A one-dimensional mixture of three Bose gases with contact repulsion

Spinless particles fill an infinite line, with ħ = 1, total density 1 and pair potentials λc δ(x − x′). We bound the ground-state energy per particle, E, at λ = 0.05, 0.2, 1 and 2.

Species | Density | Mass | c with A | c with B | c with C
A (boson) | 0.1 | 1 | 5 | 3 | 0
B (boson) | 0.5 | 4 | 3 | 4 | 1
C (boson) | 0.4 | 2 | 0 | 1 | 2

Bounds on E and e(γ) are rounded outwards (lower ones down, upper ones up). Gaps come from the printed numbers.

A Lieb–Liniger gas of density n, inverse mass μ and coupling g has the energy density μn³e(γ)/2, with γ = g/(μn). Here e rises from γ at weak coupling to π²/3, and is enclosed from its integral equation, at the unrounded γ. The lowest state of any symmetry is bosonic, so this is a lower bound for any set of species that share μ and g. Split H into such pieces, where the μ's of those that hold a species add to at most its 1/mass, and the g's of those that hold a pair to at most its λc. The pieces' energies add to a lower bound.

λ | Piece | n | μ | g | γ | e(γ) ≥ | Energy
0.05 | AB | 0.6 | 0.16 | 0.15 | 1.56 | 0.8874 | 0.01533
0.05 | BC | 0.9 | 0.088 | 0.05 | 0.631 | 0.4439 | 0.01424
0.05 | A | 0.1 | 0.84 | 0.1 | 1.19 | 0.7290 | 0.00031
0.05 | C | 0.4 | 0.412 | 0.05 | 0.303 | 0.2383 | 0.00314
So E ≥ 0.0330.
0.2 | AB | 0.6 | 0.15 | 0.6 | 6.67 | 2.003 | 0.03245
0.2 | BC | 0.9 | 0.1 | 0.2 | 2.22 | 1.124 | 0.04097
0.2 | A | 0.1 | 0.85 | 0.4 | 4.71 | 1.718 | 0.00073
0.2 | C | 0.4 | 0.4 | 0.2 | 1.25 | 0.7557 | 0.00967
So E ≥ 0.0838.
1 | AB | 0.6 | 0.049 | 3 | 102 | 3.164 | 0.0167
1 | BC | 0.9 | 0.201 | 1 | 5.53 | 1.851 | 0.1356
1 | A | 0.1 | 0.951 | 2 | 21.0 | 2.747 | 0.0013
1 | C | 0.4 | 0.299 | 1 | 8.36 | 2.179 | 0.0208
So E ≥ 0.174.
2 | BC | 0.9 | 0.25 | 2 | 8.89 | 2.225 | 0.2028
2 | A | 0.1 | 1 | 10 | 100 | 3.162 | 0.0016
2 | C | 0.4 | 0.25 | 2 | 20.0 | 2.724 | 0.0218
So E ≥ 0.226. Unused coupling: AB 6, BB 6.

From above, a group of species shares one Lieb–Liniger wavefunction, with μ averaged over its particles and g over its pairs. Groups that overlap are independent, and add the mean field λc n n′ for each two of their species. Separate domains divide the line; n is then the density inside one, and its energy is weighted by its share.

λ | Group | Domain (share) | n | μ | g | γ | e(γ) ≤ | Energy
0.05 | A | 1 (1) | 0.1 | 1 | 0.25 | 2.50 | 1.212 | 0.00061
0.05 | B | 1 (1) | 0.5 | 0.25 | 0.2 | 1.60 | 0.9024 | 0.01410
0.05 | C | 1 (1) | 0.4 | 0.5 | 0.1 | 0.500 | 0.3660 | 0.00586
Mean field adds 0.01750, so E ≤ 0.0381.
0.2 | AB | 1 (1) | 0.6 | 0.375 | 0.75 | 3.33 | 1.436 | 0.05816
0.2 | C | 1 (1) | 0.4 | 0.5 | 0.4 | 2.00 | 1.051 | 0.01682
Mean field adds 0.04000, so E ≤ 0.1150.
1 | A | 1 (0.45) | 2/9 | 1 | 5 | 22.5 | 2.779 | 0.0069
1 | C | 1 (0.45) | 8/9 | 0.5 | 2 | 4.50 | 1.682 | 0.1329
1 | B | 2 (0.55) | 10/11 | 0.25 | 4 | 17.6 | 2.661 | 0.1374
So E ≤ 0.278.
2 | A | 1 (0.48) | 5/24 | 1 | 10 | 48.0 | 3.033 | 0.0066
2 | C | 1 (0.48) | 5/6 | 0.5 | 4 | 9.60 | 2.282 | 0.1585
2 | B | 2 (0.52) | 25/26 | 0.25 | 8 | 33.3 | 2.929 | 0.1693
So E ≤ 0.335.

Method | λ = 0.05 | λ = 0.2 | λ = 1 | λ = 2
E ≥, pieces of one species (0.02 s per λ) | 0.0205 | 0.0487 | 0.084 | 0.093
E ≥, pieces of up to two species (0.05 s) | 0.0330 | 0.0838 | 0.174 | 0.226
E ≥, pieces of up to three species (0.04 s) | 0.0330 | 0.0838 | 0.174 | 0.226
E ≤, all independent | 0.0381 | 0.1188 | 0.435 | 0.794
E ≤, one group | 0.0418 | 0.1332 | 0.372 | 0.488
E ≤, all apart | 0.0584 | 0.1690 | 0.399 | 0.493
E ≤, best grouping | 0.0381 | 0.1150 | 0.278 | 0.335
best gap/upper bound | 13% | 27% | 37% | 33%